Which operators carry a lower bound: two C–H σ bonds and one empty orbital of methyllithium with its C–H3, C–H4 and C–H5 bonds stretched to 1.70 Å

Methyllithium (CH₃Li, SMILES [Li]C), with its C–H3, C–H4 and C–H5 bonds stretched from 1.09 to 1.70 Å. We keep 4 electrons in 5 localized RHF/def2-SVP orbitals, and freeze the other 8. Filled in the mean field: 1 = σ(C–H3), 2 = σ(C–H4). Empty: 3 = p(Li), 4 = σ*(C–H3), 5 = σ*(C–H4).

Let a_p and b_p remove an up and a down electron from orbital p, and E_pq = a_p†a_q + b_p†b_q. Then H = Σ h_pq E_pq + ½ Σ (pq|rs) (E_pq E_rs − δ_qr E_ps) is defined by these rounded integrals, with h_pq = h_qp and (pq|rs) = (qp|rs) = (rs|pq). Any others are set to zero. That can drop small repulsion integrals, apart from their mean field, which we add to h. With that and the rounding, this H is only a model of the active space. Energies are in millihartree.
h11 = −1478, h22 = −1478, h33 = −610, h44 = −1195, h55 = −1195, h12 = −76, h13 = −68, h14 = −126, h15 = −32, h23 = 68, h24 = −32, h25 = −126, h34 = −6, h35 = 6, h45 = −12
(11|11) = 502, (11|22) = 292, (11|33) = 186, (11|44) = 499, (11|55) = 325, (22|22) = 502, (22|33) = 186, (22|44) = 325, (22|55) = 499, (33|33) = 260, (33|44) = 193, (33|55) = 193, (44|44) = 543, (44|55) = 375, (55|55) = 543
(12|12) = 11, (14|14) = 156, (15|15) = 13, (24|24) = 13, (25|25) = 156, (45|45) = 19
(11|12) = 13, (11|13) = 44, (11|14) = −20, (11|23) = −12, (11|24) = 22, (11|25) = 78, (11|35) = −11, (22|12) = 13, (22|13) = 12, (22|14) = 78, (22|15) = 22, (22|23) = −44, (22|25) = −20, (22|34) = 11, (33|14) = 19, (33|25) = 19, (44|12) = 13, (44|13) = 45, (44|14) = 12, (44|23) = −18, (44|24) = 17, (44|25) = 104, (44|35) = −17, (55|12) = 13, (55|13) = 18, (55|14) = 104, (55|15) = 17, (55|23) = −45, (55|25) = 12, (55|34) = 17
(12|14) = 12, (12|15) = 10, (12|24) = 10, (12|25) = 12, (12|45) = 10, (14|25) = 45, (14|34) = 27, (15|45) = 14, (24|45) = 14, (25|35) = −27

E₀ is the lowest energy of this finite-basis H for 4 electrons with total spin 0. ⟨H⟩ is linear in the moments γ_pq = ⟨E_pq⟩ and Γ(pq|rs) = ⟨E_pq E_rs⟩ − δ_qr γ_ps, the spin-free one- and two-electron reduced density matrices (RDMs). As H is real, we can take the state to be real, with γ_pq = γ_qp and Γ(pq|rs) = Γ(rs|pq) = Γ(qp|sr). Minimizing ⟨H⟩ over all values of the moments that meet a chosen set of necessary conditions is a semidefinite program, and gives a lower bound (the variational 2-RDM method, or bootstrap).

Our operators are the excitations E_pq, the triplet excitations M_pq = √6 b_p†a_q, the singlet pairs S_pq = b_q a_p + b_p a_q, the triplet pairs T_pq = √6 a_q a_p, the hole pairs S† and T†, and c_p = √2 a_p and c†. The square roots only clear fractions. Averaging a state over all directions of its spin leaves γ and Γ unchanged, so we always do so, for trial states too. Then γ and Γ determine the averages of our operators' products. Normal ordering gives
⟨E_pq†E_rs⟩ = δ_pr γ_qs + Γ(qp|rs)
⟨M_pq†M_rs⟩ = 3δ_pr γ_qs − Γ(qp|rs) − 2Γ(qs|rp)
⟨S_pq†S_rs⟩ = Γ(pr|qs) + Γ(ps|qr)
⟨T_pq†T_rs⟩ = Γ(pr|qs) − Γ(ps|qr)
For holes, add 2δ_pq w_rs + 2δ_rs w_pq − δ_ps w_rq − δ_rq w_ps to each Γ(pq|rs), where w = δ − γ.

The N-representability conditions that we impose are:
- Sum rules, two for the number of electrons and one for the total spin: R = Σ γ_pp − 4, R_pq = Σ_r Γ(pq|rr) − 3γ_pq and V_pq = Σ_r Γ(pr|rq) are zero.
- Box bounds: 0 ≤ γ_pp ≤ 2, 0 ≤ Γ(pp|qq) ≤ 4, and any other γ is within ±1 and Γ within ±2.
- ⟨A†A⟩ ≥ 0 for each single operator A above.
- The square O†O has ⟨O†O⟩ ≥ 0 for every real combination O of the operators in a chosen basis, so that their moment matrix ⟨A†B⟩ is positive semidefinite. It has a block for each type of operator, and the constant 1 counts as type E. Complete blocks give the P (S, T), Q (S†, T†) and G (E, M) conditions.

This H is small enough to diagonalize, so we do that first. To make a trial state, we take the main kets of the exact lowest state, and optimize and round their amplitudes. This trial state, which we don't normalize, gives an upper bound. In its kets, pq creates the singlet pair a_p†b_q† + a_q†b_p†, and pp creates a_p†b_p†.
ψ = 100|11 22⟩ − 20|11 55⟩ − 20|22 44⟩ + 4|44 55⟩ − 3|14 25⟩ − 2|11 23⟩ + 2|13 22⟩ − |12 44⟩ − |12 55⟩
Its energy is U ≈ −3829.114, and its correlation energy, counted from its first ket, is 67. The orbitals hold 1.92, 1.92, 0.00, 0.08 and 0.08 electrons. By the gap we mean U minus the lower bound, and by a gain or loss a rise or fall of the lower bound. We also use E₀ to judge our progress and decide when to stop.

We start with all 111 operators in the basis. The bound is then −3831.613, and the gap is 2.499. Adding the T1 and T2 conditions as well, ⟨O†O + OO†⟩ ≥ 0 for every cubic O, would leave 0.940. The question is which of our operators the bound needs, if we let the gap grow to a limit of about 11.7. Choices are made before rounding, and ties or very near ties are broken arbitrarily. Gains, losses and computed bounds follow from the rounded gaps, so a very small gain or loss shows as zero. Moments, matrix entries, weights and other diagnostics are each rounded from unrounded values, so they can disagree in the last digits, or show as zero when small. Numbers are computed in floating point unless they are called proved. Proved bounds are rounded outwards, and the windows between them come from the printed numbers, as do percentages. By the minimizer we mean the optimal moments, taken near their analytic centre if they aren't unique.

Leaving aside the smallest blocks:
block | operators | gap without it | gap with no other block
E | 26 | 81.7 | 45.5
M | 25 | 3.46 | 430
S | 15 | 4.27 | 1423
S† | 15 | 3.57 | 1452
T | 10 | 2.550 | 4844
T† | 10 | 2.499 | 4867

The dual solution is a certificate: it writes ⟨H⟩ as the bound plus nonnegative terms, such as weighted squares. A term's slack is its value in ψ, so the slacks add up to the gap and show where the bound, or ψ, falls short. In a tight certificate, an operator's square can therefore have a large weight only if the operator nearly annihilates ψ. A certificate's split into squares isn't unique, so squares that we quote in different places can come from different splits.

These are some of the certificate's main squares:
weight | operator | slack
242 | E14 + 0.31 E55 + 0.23 E22 − 0.42 + … | 0.75
237 | E25 + 0.32 E44 + 0.24 E11 − 0.37 + … | 0.63
43 | E11 − E22 + 0.98 E44 − 0.98 E55 + … | 0.26
32 | S22† + 0.2 S55† + 0.16 S12† + 0.13 S14† + … | 0.12
32 | S11† + 0.2 S44† + 0.15 S12† + 0.14 S25† + … | 0.11
15 | S44 − 0.53 S23 + 0.45 S14 + 0.43 S25 + … | 0.09
7.4 | M25 + 0.63 M14 + 0.57 M22 − 0.5 M44 + … | 0.08
The sum E22 + E55 counts the electrons in σ(C–H4) and σ*(C–H4) together, and that number fluctuates much less than its parts: its variance is 0.0011 in ψ, against 0.15 for E55 alone.
The sum E11 + E44 counts the electrons in σ(C–H3) and σ*(C–H3) together, and that number fluctuates much less than its parts: its variance is 0.0011 in ψ, against 0.15 for E44 alone.
The sum E11 + E44 counts the electrons in σ(C–H3) and σ*(C–H3) together, and that number fluctuates much less than its parts: its variance is 0.0011 in ψ, against 0.15 for E11 alone.

Losses from leaving out sum rules instead: the R_pp → 0.000; the other R_pq → 0.000; the spin rules → 0.038; all but R → 0.316.

We first remove the whole of blocks T†, c and c†, which leaves a gap of 2.499. We then try removing each operator in turn, and drop E33, M33, M34, M35, M45, M54, S15, S24, S34, S35, S13†, S23†, S33†, T12, T34, T35 and T45, which add little. That leaves a gap of 2.557. From here we remove one operator at a time. Removing an operator is like adding an infinite ε to its diagonal entry in the moment matrix. As ε grows, the bound falls at the rate Z, the operator's diagonal entry in the certificate's Gram matrix. But Z shrinks as other operators take over, at first over the range r = −Z/(dZ/dε). So Zr is a rough guide to the loss. It is usually too low, and far too low if the others can't take over fully. One extra solve gives Z and r for every operator, from the interior-point solver's Hessian on the central path at a barrier weight of gap/200. The first time, we try every removal by solving again. After that we try the four with the least Zr, five at random, and those that lost least when last tried. We take the one that loses least, and the tables show it with a random sample of the others that we tried.

Next we remove these, with the gap after each: T15 → 2.558; T24 → 2.559; S34† → 2.565; S35† → 2.571; S15† → 2.578; S24† → 2.584; S45† → 2.595; M12 → 2.610; M21 → 2.625.

With 65 operators left, the gap is 2.625. We try 10 removals, and show 8.
operator | Z | r | Zr | loss
1 | 125 | 0.00020 | 0.025 | 0.024
E54 | 1.9 | 0.057 | 0.11 | 0.202
M15 | 1.4 | 0.019 | 0.027 | 0.043
M31 | 0.0077 | 3.6 | 0.028 | 0.025
M32 | 0.0077 | 3.6 | 0.028 | 0.025
S12 | 0.094 | 0.52 | 0.049 | 0.031
S44† | 1.1 | 0.23 | 0.25 | 0.67
T25 | 15 | 0.0027 | 0.041 | 0.327
We remove the constant.

With 64 operators left, the gap is 2.649. We try 10 removals, and show 6.
operator | Z | r | Zr | loss
E42 | 0.045 | 1.4 | 0.063 | 0.090
M13 | 10 | 0.013 | 0.13 | 0.281
M15 | 1.4 | 0.022 | 0.031 | 0.043
M31 | 0.0064 | 3.6 | 0.023 | 0.023
M53 | 15 | 0.011 | 0.17 | 0.40
T23 | 8.4 | 0.0056 | 0.047 | 0.023
We remove T23, which takes a triplet pair from σ(C–H4) and p(Li).
The new minimizer has Γ(12|33) = 0.0015 (0.0007 in ψ; coefficient 0 in ⟨H⟩) and Γ(13|31) = 0.0009 (0.0000 in ψ; coefficient 0 in ⟨H⟩). For A = T13 and B = T23,
⟨A†A⟩ = Γ(11|33) − Γ(13|31) = 0.0007
⟨A†B⟩ = Γ(12|33) − Γ(13|32) = 0.0033, ⟨B†B⟩ = Γ(22|33) − Γ(23|32) = 0.0007
So O = A − B has ⟨O†O⟩ = −0.0052, against 0 in ψ.

Next we remove T13, which leaves a gap of 2.672.

With 62 operators left, the gap is 2.672. We try 15 removals, and show 7.
operator | Z | r | Zr | loss
E31 | 0.032 | 1.9 | 0.061 | 0.071
E32 | 0.032 | 1.9 | 0.061 | 0.071
M22 | 7.0 | 0.010 | 0.070 | 0.094
M24 | 1.4 | 0.022 | 0.031 | 0.044
M31 | 0.0067 | 3.7 | 0.025 | 0.024
M32 | 0.0067 | 3.7 | 0.025 | 0.024
S12 | 0.078 | 0.55 | 0.043 | 0.055
We remove M31, which moves an electron from σ(C–H3) to p(Li) and flips its spin.

Next we remove M32, which leaves a gap of 2.728.

With 60 operators left, the gap is 2.728. We try 16 removals, and show 5.
operator | Z | r | Zr | loss
E24 | 6.7 | 0.016 | 0.11 | 0.37
E53 | 22 | 0.0053 | 0.12 | 0.196
M15 | 1.4 | 0.022 | 0.031 | 0.040
M24 | 1.4 | 0.022 | 0.031 | 0.040
T14 | 17 | 0.0020 | 0.034 | 0.33
We remove M15, which moves an electron from σ*(C–H4) to σ(C–H3) and flips its spin.
The new minimizer has Γ(11|15) = −0.010 (0.000 in ψ; coefficient 0 in ⟨H⟩) and Γ(15|55) = 0.004 (0.000 in ψ; coefficient 34 in ⟨H⟩, counting every term with this moment). For A = M55, B = M15, C = M11 and D = M42,
⟨A†A⟩ = 3γ55 − 3Γ(55|55) = 0.0107
⟨A†B⟩ = −3Γ(15|55) = −0.0115, ⟨B†B⟩ = 3γ55 − 2Γ(11|55) − Γ(15|51) = 0.0268
⟨A†C⟩ = −Γ(11|55) − 2Γ(15|51) = 0.0071, ⟨B†C⟩ = 3γ15 − 3Γ(11|15) = 0.0036, ⟨C†C⟩ = 3γ11 − 3Γ(11|11) = 0.0154
⟨A†D⟩ = −Γ(24|55) − 2Γ(25|54) = −0.003, ⟨B†D⟩ = −2Γ(14|25) − Γ(15|24) = 0.264, ⟨C†D⟩ = −Γ(11|24) − 2Γ(12|41) = 0.006, ⟨D†D⟩ = 3γ22 − 2Γ(22|44) − Γ(24|42) = 5.51
So O = A + 0.8B − 0.6C − 0.04D has ⟨O†O⟩ = −0.0045, against 0.022 in ψ.

Next we remove these, with the gap after each: M24 → 2.785; E34 → 2.838; M51 → 2.921.

With 56 operators left, the gap is 2.921. We try 13 removals, and show 6.
operator | Z | r | Zr | loss
E25 | 225 | 0.16 | 36 | 63.1
E35 | 0.93 | 0.070 | 0.065 | 0.10
M14 | 21 | 0.0082 | 0.17 | 0.34
M42 | 0.021 | 3.5 | 0.074 | 0.08
M43 | 18 | 0.015 | 0.27 | 0.99
S55† | 1.0 | 0.32 | 0.32 | 0.90
We remove M42, which moves an electron from σ(C–H4) to σ*(C–H3) and flips its spin.
The new minimizer has Γ(24|33) = 0.0026 (0.0000 in ψ; coefficient 0 in ⟨H⟩) and Γ(33|44) = 0.0034 (0.0000 in ψ). For A = M43, B = M23, C = M42 and D = M41,
⟨A†A⟩ = 3γ33 − 2Γ(33|44) − Γ(34|43) = 0.0057
⟨A†B⟩ = −Γ(23|34) − 2Γ(24|33) = −0.0038, ⟨B†B⟩ = 3γ33 − 2Γ(22|33) − Γ(23|32) = 0.0057
⟨A†C⟩ = 3γ23 − 2Γ(23|44) − Γ(24|43) = −0.132, ⟨B†C⟩ = −3Γ(23|24) = −0.091, ⟨C†C⟩ = 3γ22 − 2Γ(22|44) − Γ(24|42) = 5.51
⟨A†D⟩ = 3γ13 − 2Γ(13|44) − Γ(14|43) = 0.13, ⟨B†D⟩ = −2Γ(13|24) − Γ(14|23) = −0.01, ⟨C†D⟩ = 3γ12 − 2Γ(12|44) − Γ(14|42) = 0.02, ⟨D†D⟩ = 3γ11 − 2Γ(11|44) − Γ(14|41) = 5.73
So O = A + 0.7B + 0.04C − 0.02D has ⟨O†O⟩ = −0.0063, against 0.0023 in ψ.

Next we remove E32, which leaves a gap of 3.10.

With 54 operators left, the gap is 3.10. We try 17 removals, and show 6.
operator | Z | r | Zr | loss
E14 | 220 | 0.14 | 31 | 60.6
E24 | 10 | 0.025 | 0.25 | 8.47
E43 | 32 | 0.0087 | 0.28 | 0.51
M22 | 3.5 | 0.016 | 0.056 | 0.10
M41 | 0.65 | 0.16 | 0.10 | 0.15
S45 | 12 | 0.017 | 0.20 | 0.27
We remove M22, which flips the spin in σ(C–H4).
The new minimizer has Γ(13|22) = 0.102 (0.074 in ψ; coefficient 24 in ⟨H⟩). For A = M13, B = M43, C = M22 and D = M44,
⟨A†A⟩ = 3γ33 − 2Γ(11|33) − Γ(13|31) = 0.0078
⟨A†B⟩ = −Γ(13|34) − 2Γ(14|33) = −0.0026, ⟨B†B⟩ = 3γ33 − 2Γ(33|44) − Γ(34|43) = 0.0055
⟨A†C⟩ = −2Γ(12|23) − Γ(13|22) = −0.0049, ⟨B†C⟩ = −Γ(22|34) − 2Γ(23|42) = −0.0071, ⟨C†C⟩ = 3γ22 − 3Γ(22|22) = 0.018
⟨A†D⟩ = −Γ(13|44) − 2Γ(14|43) = 0.0055, ⟨B†D⟩ = 3γ34 − 3Γ(34|44) = −0.0003, ⟨C†D⟩ = −Γ(22|44) − 2Γ(24|42) = 0.0073, ⟨D†D⟩ = 3γ44 − 3Γ(44|44) = 0.011
So O = A + 0.9B + 0.8C − 0.8D has ⟨O†O⟩ = −0.010, against 0.018 in ψ.

With 53 operators left, the gap is 3.20. We try 13 removals, and show 8.
operator | Z | r | Zr | loss
E31 | 0.066 | 2.4 | 0.16 | 0.20
E54 | 2.3 | 0.090 | 0.21 | 0.41
M11 | 11 | 0.028 | 0.31 | 0.73
M41 | 0.62 | 0.16 | 0.10 | 0.15
S12 | 0.15 | 0.80 | 0.12 | 0.14
S11† | 18 | 0.015 | 0.27 | 1.21
S14† | 4.4 | 0.021 | 0.092 | 0.33
T25 | 21 | 0.0019 | 0.040 | 0.29
We remove S12, which takes a singlet pair from σ(C–H3) and σ(C–H4).
The new minimizer has Γ(15|24) = 0.01 (0.06 in ψ; coefficient 0 in ⟨H⟩) and Γ(14|25) = −0.135 (−0.115 in ψ; coefficient 90 in ⟨H⟩). For A = S45 and B = S12,
⟨A†A⟩ = Γ(44|55) + Γ(45|54) = 0.0024
⟨A†B⟩ = Γ(14|25) + Γ(15|24) = −0.122, ⟨B†B⟩ = Γ(11|22) + Γ(12|21) = 1.83
So O = A + 0.07B has ⟨O†O⟩ = −0.0057, against 0.0056 in ψ.

With 52 operators left, the gap is 3.34. We try 16 removals, and show 5.
operator | Z | r | Zr | loss
E11 | 48 | 0.095 | 4.6 | 57.9
E35 | 1.5 | 0.073 | 0.11 | 0.12
M55 | 6.0 | 0.018 | 0.11 | 0.37
S14† | 4.0 | 0.022 | 0.088 | 0.30
T14 | 17 | 0.0030 | 0.051 | 0.37
We remove E35, which moves an electron from σ*(C–H4) to p(Li). That makes S22 matter more: its loss rises from 0.83 to 1.11.
The new minimizer has Γ(24|53) = −0.020 (0.000 in ψ; coefficient 0 in ⟨H⟩) and Γ(24|42) = −0.080 (−0.075 in ψ; coefficient 13 in ⟨H⟩). For A = E24, B = E13, C = E35 and D = E42,
⟨A†A⟩ = γ44 + Γ(24|42) = 0.0056
⟨A†B⟩ = Γ(13|42) = −0.0022, ⟨B†B⟩ = γ33 + Γ(13|31) = 0.007
⟨A†C⟩ = Γ(24|53) = −0.0204, ⟨B†C⟩ = Γ(13|53) = −0.0065, ⟨C†C⟩ = γ55 + Γ(35|53) = 0.085
⟨A†D⟩ = Γ(24|24) = −0.051, ⟨B†D⟩ = Γ(13|24) = 0.009, ⟨C†D⟩ = Γ(24|35) = 0.002, ⟨D†D⟩ = γ22 + Γ(24|42) = 1.83
So O = A + 0.4B + 0.3C + 0.03D has ⟨O†O⟩ = −0.0024, against 0.014 in ψ.

Next we remove M41, which leaves a gap of 3.62.

With 50 operators left, the gap is 3.62. We try 12 removals, and show 8.
operator | Z | r | Zr | loss
E31 | 0.059 | 2.3 | 0.14 | 0.25
E44 | 44 | 0.12 | 5.3 | 43.0
M14 | 0.43 | 0.17 | 0.073 | 0.12
M25 | 23 | 0.021 | 0.48 | 0.62
M44 | 33 | 0.045 | 1.5 | 3.38
M52 | 1.1 | 0.43 | 0.47 | 0.49
S22† | 10 | 0.021 | 0.21 | 1.23
T25 | 17 | 0.0047 | 0.080 | 0.53
We remove M14, which moves an electron from σ*(C–H3) to σ(C–H3) and flips its spin.
The new minimizer has Γ(12|54) = −0.054 (−0.022 in ψ; coefficient 20 in ⟨H⟩) and Γ(25|25) = −0.396 (−0.383 in ψ; coefficient 156 in ⟨H⟩). For A = M25, B = M14 and C = M52,
⟨A†A⟩ = 3γ55 − 2Γ(22|55) − Γ(25|52) = 0.249
⟨A†B⟩ = −2Γ(12|54) − Γ(14|52) = 0.053, ⟨B†B⟩ = 3γ44 − 2Γ(11|44) − Γ(14|41) = 0.24
⟨A†C⟩ = −3Γ(25|25) = 1.188, ⟨B†C⟩ = −Γ(14|25) − 2Γ(15|24) = −0.01, ⟨C†C⟩ = 3γ22 − 2Γ(22|55) − Γ(25|52) = 5.71
So O = A − 0.2B − 0.2C has ⟨O†O⟩ = −0.010, against 0.010 in ψ.

Next we remove these, with the gap after each: S14† → 3.96; S45 → 4.19.

With 47 operators left, the gap is 4.19. We try 9 removals, and show 7.
operator | Z | r | Zr | loss
E15 | 13 | 0.054 | 0.70 | 13.56
E31 | 0.073 | 2.2 | 0.16 | 0.27
E42 | 0.070 | 1.7 | 0.12 | 0.26
E51 | 0.10 | 1.7 | 0.17 | 0.37
M23 | 15 | 0.084 | 1.3 | 8.49
M53 | 11 | 0.035 | 0.39 | 1.93
S25† | 4.1 | 0.047 | 0.19 | 0.56
We remove E42, which moves an electron from σ(C–H4) to σ*(C–H3).
The new minimizer has Γ(13|34) = 0.004 (0.000 in ψ; coefficient 0 in ⟨H⟩) and Γ(34|43) = −0.0029 (0.0000 in ψ; coefficient 0 in ⟨H⟩). For A = E43, B = E13, C = E42 and D = E41,
⟨A†A⟩ = γ33 + Γ(34|43) = 0.00511
⟨A†B⟩ = Γ(13|34) = 0.0042, ⟨B†B⟩ = γ33 + Γ(13|31) = 0.0106
⟨A†C⟩ = γ23 + Γ(24|43) = −0.064, ⟨B†C⟩ = Γ(13|24) = 0.027, ⟨C†C⟩ = γ22 + Γ(24|42) = 1.83
⟨A†D⟩ = γ13 + Γ(14|43) = 0.057, ⟨B†D⟩ = Γ(13|14) = 0.003, ⟨C†D⟩ = γ12 + Γ(14|42) = 0.01, ⟨D†D⟩ = γ11 + Γ(14|41) = 1.91
So O = A − 0.4B + 0.04C − 0.03D has ⟨O†O⟩ = −0.0013, against 0.0012 in ψ.

With 46 operators left, the gap is 4.45. We try 9 removals, and show 7.
operator | Z | r | Zr | loss
E15 | 12 | 0.047 | 0.56 | 13.49
E44 | 44 | 0.23 | 10 | 61.3
M55 | 14 | 0.046 | 0.64 | 1.59
S13 | 14 | 0.013 | 0.18 | 1.02
S25 | 8.7 | 0.023 | 0.20 | 0.44
S12† | 3.0 | 0.022 | 0.066 | 0.23
S22† | 5.5 | 0.027 | 0.15 | 1.11
We remove S12†, which puts a singlet pair into σ(C–H3) and σ(C–H4).
The new minimizer has γ12 = 0.031 (0.008 in ψ; coefficient −152 in ⟨H⟩) and Γ(12|22) = −0.017 (0.004 in ψ; coefficient 26 in ⟨H⟩). For A = S12†, B = S22† and C = S55†,
⟨A†A⟩ = 2 − γ11 − γ22 + Γ(11|22) + Γ(12|21) = 0.01
⟨A†B⟩ = −2γ12 + 2Γ(12|22) = −0.09, ⟨B†B⟩ = 4 − 4γ22 + 2Γ(22|22) = 0.18
⟨A†C⟩ = 2Γ(15|25) = −0.02, ⟨B†C⟩ = 2Γ(25|25) = −0.80, ⟨C†C⟩ = 4 − 4γ55 + 2Γ(55|55) = 3.81
So O = A + B + 0.2C has ⟨O†O⟩ = −0.17, against 0.005 in ψ.

Next we remove these, with the gap after each: E51 → 4.81; E31 → 5.06.

With 43 operators left, the gap is 5.06. We try 11 removals, and show 5.
operator | Z | r | Zr | loss
M25 | 30 | 0.063 | 1.9 | 1.94
S25 | 7.7 | 0.022 | 0.17 | 0.34
S25† | 4.6 | 0.033 | 0.15 | 0.55
S55† | 0.28 | 0.66 | 0.18 | 0.71
T25 | 15 | 0.019 | 0.29 | 0.70
We remove S25, which takes a singlet pair from σ(C–H4) and σ*(C–H4).
The new minimizer has Γ(24|54) = −0.022 (0.000 in ψ; coefficient 28 in ⟨H⟩), Γ(11|11) = 1.90, Γ(12|15) = 0.00, Γ(14|14) = −0.395, Γ(22|55) = 0.006, Γ(25|52) = 0.004 and Γ(44|44) = 0.083. For O = S44 + 0.9 S25 + 0.2 S11,
⟨O†O⟩ = 2Γ(44|44) + 0.81[Γ(22|55) + Γ(25|52)] + 0.08Γ(11|11) + 3.6Γ(24|54) + 0.8Γ(14|14) + 0.72Γ(12|15) = 0.166 + 0.008 + 0.152 − 0.079 − 0.316 + 0.000 = −0.069, against 0.0064 in ψ.

With 42 operators left, the gap is 5.40. We try 18 removals, and show 6.
operator | Z | r | Zr | loss
E15 | 16 | 0.15 | 2.4 | 159.3
E53 | 35 | 0.051 | 1.8 | 3.50
M11 | 8.3 | 0.10 | 0.83 | 1.92
S55† | 0.26 | 0.91 | 0.24 | 0.78
T14 | 11 | 0.033 | 0.36 | 1.35
T25 | 17 | 0.023 | 0.39 | 1.35
We remove S55†, which puts a singlet pair into σ*(C–H4). That makes S22 matter more: its loss rises from 1.66 to 5.09.

Next we remove S22†, which leaves a gap of 6.59.

With 40 operators left, the gap is 6.59. We try 10 removals, and show 5.
operator | Z | r | Zr | loss
E52 | 12 | 1.7 | 20 | 34.4
S14 | 4.8 | 0.045 | 0.22 | 1.43
S33 | 53 | 0.010 | 0.53 | 11.29
S44 | 58 | 0.14 | 8.1 | 30.7
S25† | 4.0 | 0.047 | 0.19 | 0.45
We remove S25†, which puts a singlet pair into σ(C–H4) and σ*(C–H4).

With 39 operators left, the gap is 7.04. We try 11 removals, and show 8.
operator | Z | r | Zr | loss
E11 | 56 | 0.80 | 45 | 257.0
E21 | 18 | 0.30 | 5.4 | 56.8
E23 | 29 | 0.041 | 1.2 | 14.32
E41 | 11 | 2.0 | 22 | 35.4
S55 | 29 | 0.051 | 1.5 | 27.3
S11† | 10 | 0.037 | 0.37 | 0.10
T14 | 8.1 | 0.024 | 0.19 | 0.33
T25 | 8.3 | 0.025 | 0.21 | 0.33
We remove S11†, which puts a singlet pair into σ(C–H3).

Next we remove these, with the gap after each: S44† → 7.14; T14 → 7.47; T25 → 7.47; E54 → 7.93.

With 34 operators left, the gap is 7.93. We try 10 removals, and show 6.
operator | Z | r | Zr | loss
E13 | 31 | 0.028 | 0.87 | 25.2
E52 | 12 | 1.8 | 22 | 36.3
M52 | 1.2 | 1.1 | 1.3 | 1.21
M55 | 21 | 0.057 | 1.2 | 3.32
S13 | 14 | 0.013 | 0.18 | 1.12
S23 | 21 | 0.018 | 0.38 | 18.66
We remove S13, which takes a singlet pair from σ(C–H3) and p(Li).

Next we remove M52, which leaves a gap of 10.39.

Every removal that we try now would take the gap past our limit, so we stop. A check of all the removals shows that the cheapest, of M25, would raise it to 11.81. We end with these 32 operators, for which the bound is −3839.50 and the gap is 10.39:
Block E: all but the constant, E31, E32, E33, E34, E35, E42, E51 and E54
Block M: M11, M13, M23, M25, M43, M44, M53, M55
Block S: S11, S14, S22, S23, S33, S44, S55

Losses don't add. Two operators that can stand in for each other lose more together than the sum, and two that need each other lose less. We try a random 40 of the 326 pairs that share an orbital or a block. These are the three that lose most relative to the sum, the two that lose least, and three more at random:
A | B | without A | without B | without both
E14 | S11 | 283.3 | 44.0 | 598
E21 | E53 | 113.4 | 9.05 | 120.5
E23 | M23 | 55.6 | 81.6 | 346
E43 | M44 | 149.6 | 37.6 | 233.0
E43 | M53 | 149.6 | 19.8 | 185.0
E52 | S55 | 42.5 | 137.4 | 403
M13 | M55 | 202.8 | 16.27 | 209.4
M23 | S23 | 81.6 | 26.4 | 221.0

The sum-of-squares certificate for the conditions that we chose, rounded to rational numbers and verified in exact arithmetic, proves E₀ ≥ −3839.51. These are some of its main squares:
weight | operator | slack
221 | E14 + 0.28 E55 + 0.22 E41 − 0.2 E11 + … | 1.3
189 | E25 + 0.3 E44 − 0.25 E22 + 0.24 E11 + … | 1.3
70 | S44 + 0.22 S11 + 0.07 S55 + 0.05 S22 + … | 0.5
66 | S55 + 0.24 S22 + 0.1 S14 + 0.03 S11 + … | 0.7
47 | M44 + 0.42 M11 − 0.42 M13 − 0.18 M25 + … | 0.5
42 | E11 − 0.98 E22 + 0.74 E44 − 0.72 E55 + … | 1.3
To see why E14 and E41 go together, note that E14|22 44⟩ = E41|11 22⟩. These kets have amplitudes −20 and 100 in ψ, so they cancel in E14 + 0.2 E41. Its square averages to 0.0072 in ψ, against 0.083 for E14 alone.

With the trial state, we have proved −3839.51 ≤ E₀ ≤ −3829.11, a window of 10.40, or 16% of ψ's correlation energy. Our earlier diagonalization gave E₀ ≈ −3829.98, so the lower bound is off by 9.53 and the upper by 0.87.